Is there a gap in a chain of 3 species with biased exchange?

Each site of an infinite chain has the states |0⟩, |1⟩, |2⟩, and H = Σhᵢ, where hᵢ acts on 2 consecutive sites as P₁ + P₂ + P₃, with orthogonal projectors on
P₁: 2|01⟩ − 3|10⟩
P₂: |02⟩ − 2|20⟩
P₃: |12⟩ − 4|21⟩
Bound Δ, the infimum of the positive spectrum over all finite defects and domain walls between zero-energy states.

All bounds are rounded outwards (lower ones down, upper ones up). The factor after “at least” comes from the printed bounds, and is rounded down.

The moves conserve the counts N(1) and N(2). Up to period 3, the repeating patterns on which no term acts are 0, 1 and 2.

Upper bounds. H maps a finite defect in such patterns only to other shapes and positions of it, and any positive level among these is at least Δ (z is the Bloch phase per step, tried at ±1). A search of hundreds of defects for low levels gave these examples:
- …111 2 111… only hops, in steps of 1. On it 17H = 17 − 4z − 4z⁻¹. At z = 1 this is 9/17.
- …000 2 000… only hops, in steps of 1. On it 5H = 5 − 2z − 2z⁻¹. At z = 1 this is 1/5.
- …000 1 000… only hops, in steps of 1. On it 13H = 13 − 6z − 6z⁻¹. At z = 1 this is 1/13.

On 3 sites, h₁+h₂ splits the strings on which it acts into connected classes:
001 010 100 (and 1 more with this spectrum): [[4,−6,0], [−6,13,−6], [0,−6,9]]/13, eigenvalues 0, 7/13, 19/13
002 020 200 (and 1 more with this spectrum): [[1,−2,0], [−2,5,−2], [0,−2,4]]/5, eigenvalues 0, 3/5, 7/5
012 021 102 120 201 210: [[405,−260,−510,0,0,0], [−260,1261,0,0,−442,0], [−510,0,986,−442,0,0], [0,0,−442,949,0,−260], [0,−442,0,0,1224,−510], [0,0,0,−260,−510,1805]]/1105, characteristic polynomial x(x − 2)(221x² − 442x + 189)², eigenvalues 0, 0.619 (×2), 1.38 (×2), 2
112 121 211 (and 1 more with this spectrum): [[1,−4,0], [−4,17,−4], [0,−4,16]]/17, eigenvalues 0, 13/17, 21/17

Lower bounds. Let εₘ be the least nonzero level of m consecutive terms with open ends. Terms more than 1 apart commute, so their products are ≥ 0, and ‖h‖ ≤ 1. Squaring the block and adding its translates, as Knabe did, then gives Δ ≥ (mεₘ − 1)/(m − 1). A semidefinite program also finds a γ for which H² − γH splits into positive m-term pieces and positive distant products, so Δ ≥ γ.
m | largest matrix | εₘ ≥ | in the class of | Knabe | unknowns in the program | γ | seconds
2 | 6 | 7/13 | 001 | 1/13 | 3 | 1/13 | 0.04
3 | 12 | 0.3472 | 0001 | 0.0208 | – | not run | 0.02
4 | 30 | 0.2532 | 00001 | 0.00426 | – | not run | 0.03
5 | 90 | 0.2005 | 000001 | 0.000625 | – | not run | 0.06
6 | 210 | 0.1683 | 0000001 | 0.00196 | – | not run | 0.2

A short certificate, checked exactly, is M = {h₁,h₂} + ΣᵢΣ_P aᵢ(P) Pᵢ ≥ 0, where h = ΣP:
projector | a₁, a₂ | 1 − Σa
P₁ | 6/13, 6/13 | 1/13
P₂, P₃ | 1/2, 11/26 | 1/13
The anticommutators have total weight 1 at distance 1, as in H², and farther terms commute and have products ≥ 0. So the translates of M add up to at most H² − (1/13)H, and Δ ≥ 1/13. On each class of connected states on which a term acts, M is
001 010 100 (and 1 more with this spectrum): [[24,−60,36], [−60,150,−90], [36,−90,54]]/169, eigenvalues 0 (×2), 228/169
002 020 200 (and 1 more with this spectrum): [[55,−162,104], [−162,493,−338], [104,−338,260]]/650, characteristic polynomial x(32500x² − 40400x + 1407), eigenvalues 0, 0.0359, 1.21
012 021 102 120 201 210: eigenvalues 0, 0.0392, 0.0495, 1.14, 1.16, …
112 121 211 (and 1 more with this spectrum): [[187,−852,416], [−852,4045,−2548], [416,−2548,3536]]/7514, eigenvalues 0, 0.171, 0.863

The certificate meets the last defect's level, so Δ = 1/13 exactly. The level ε₆ exceeds Δ by a factor of at least 2.1.